Bounds on the magnetization curve of the spin-1/2 Heisenberg antiferromagnet on a modulated honeycomb lattice, J = (1/3, 1/4, 1)

Spins 1/2 sit on an infinite honeycomb lattice with a periodic pattern of couplings. Its 2D cell has four sites (A1 to A4), and A2(1,0) is A2 shifted by (1,0) cells. Each cell's six bonds form three symmetry classes:
class 1, J₁ = 1/3: A1–A2, A3–A4 (making dimers)
class 2, J₂ = 1/4: A1–A2(1,0), A3–A4(−1,0) (making dimers)
class 3, J₃ = 1: A1–A4(0,−1), A2–A3 (making dimers)
H = Σ J Sᵢ·Sⱼ − h Σ Sᶻᵢ counts each bond once, with ħ = 1. Bound the ground-state energy per site e at every h ≥ 0, and the field h* at which all spins become polarized.

Decimal bounds and ranges are rounded outwards (lower ends down, upper ends up). Gaps come from the rounded bounds.

Let c₁, c₂, c₃ be the mean of ⟨S·S⟩ over each class, and m that of ⟨Sᶻ⟩. Then e = (1/6)c₁ + (1/8)c₂ + (1/2)c₃ − hm. A piece with total spin T has Tᶻ ≤ T, so any rising line under its levels, plotted against T, is an operator inequality in Tᶻ. Averaged over the piece's symmetry copies, it holds for these means in any state. S₁, S₂, … are a piece's spins as listed, and a sum of spins shares its letter with its quantum number.

The bond A1–A2 has levels −3/4, 1/4 at T = 0, 1, so c₁ ≥ max[−3/4, 2m − 3/4].
The bond A1–A2(1,0) likewise gives c₂ ≥ max[−3/4, 2m − 3/4].
The bond A1–A4(0,−1) likewise gives c₃ ≥ max[−3/4, 2m − 3/4].
(a) On the three-arm star {A1, A2, A2(1,0), A4(0,−1)}, K = S₂+S₃+S₄ and T = S₁+K give S₁·K = (1/2)T(T+1) − (1/2)K(K+1) − 3/8. Its lowest level for each T is −3/4, −5/4, 3/4 at T = 0, 1, 2, and Tᶻ averages to 4m. So
  c₁ + c₂ + c₃ ≥ max[−5/4, 8m − 13/4].
(b) On the two-arm star {A1, A2, A4(0,−1)}, K = S₂+S₃ and T = S₁+K give S₁·K = (1/2)T(T+1) − (1/2)K(K+1) − 3/8. Its lowest level for each T is −1, 1/2 at T = 1/2, 3/2, and Tᶻ averages to 3m. So
  c₁ + c₃ ≥ max[−1, (9/2)m − 7/4].

Minimizing e under these, with c₁ ≤ 1/4, c₂ ≤ 1/4, c₃ ≤ 1/4 and |m| ≤ 1/2, gives a broken line:
h | optimal c₁, c₂, c₃ | optimal m | e ≥
0 to 2/3 | −1/4, −1/4, −3/4 | 0 | −43/96
2/3 to 5/6 | −1/2, −1/4, −1/2 | 1/8 | −35/96 − (1/8)h
5/6 to 19/12 | −5/12, −5/12, −5/12 | 1/6 | −95/288 − (1/6)h
above 19/12 | 1/4, 1/4, 1/4 | 1/2 | 19/96 − (1/2)h
As e is concave in h, and its slope is at least −1/2, only the corners need proof, each by a positive combination of the inequalities:
  h = 0: e = (1/3)c₃ + (1/8)(c₁ + c₂ + c₃) + (1/24)(c₁ + c₃) ≥ −1/4 − 5/32 − 1/24 = −43/96
  h = 2/3: e = (1/3)(c₃ − 2m) + (1/8)(c₁ + c₂ + c₃) + (1/24)(c₁ + c₃) ≥ −1/4 − 5/32 − 1/24 = −43/96
  h = 5/6: e = (1/24)(c₁ − 2m) + (3/8)(c₃ − 2m) + (1/8)(c₁ + c₂ + c₃) ≥ −1/32 − 9/32 − 5/32 = −15/32
  h = 19/12: e = (1/6)(c₁ − 2m) + (1/8)(c₂ − 2m) + (1/2)(c₃ − 2m) ≥ −1/8 − 3/32 − 3/8 = −19/32

Trial states give upper bounds. In the cone state the spins have azimuth 0° at A1, 180° at A2, 0° at A3, 180° at A4 in every cell, and one polar angle θ. So e ≤ −(19/96) sin²θ + (19/96) cos²θ − (1/2)h cos θ, which is least at cos θ = (12/19)h, up to 1.
State 1 has each class-3 bond at its lowest level with T = Tᶻ = 0: c₁ = 0, c₂ = 0, c₃ = −3/4 and m = 0, so e ≤ −3/8.
State 2 has all spins up: c₁ = 1/4, c₂ = 1/4, c₃ = 1/4 and m = 1/2, so e ≤ 19/96 − (1/2)h.

The pieces are added one at a time below. Gaps are relative to 0.375, the size of the trial energy at h = 0. The last column is what the inequalities allow once e is at most the trial energy, before that is rounded.
h | e ≥ from bonds | with (a) | with (b) | e ≤ | gap | m over its saturated value
0 | −0.594 | −0.469 | −0.448 | −0.375 (state 1) | 19% | ≤ 0.22
0.25 | −0.594 | −0.469 | −0.448 | −0.375 (state 1) | 19% | ≤ 0.33
0.5 | −0.594 | −0.469 | −0.448 | −0.375 (state 1) | 19% | ≤ 0.41
0.75 | −0.594 | −0.469 | −0.459 | −0.375 (state 1) | 22% | ≤ 0.53
1 | −0.594 | −0.497 | −0.497 | −0.375 (state 1) | 33% | ≤ 0.75
1.25 | −0.594 | −0.539 | −0.539 | −0.444 (cone) | 25% | ≤ 0.90
1.5 | −0.594 | −0.580 | −0.580 | −0.553 (cone) | 7.2% | 0.25 to 0.98

Above h = 19/12 the lower bound equals the polarized state's energy, so h* ≤ 19/12 < 1.584. The cone is lower than that state up to h = 19/12. So h* = 19/12 exactly.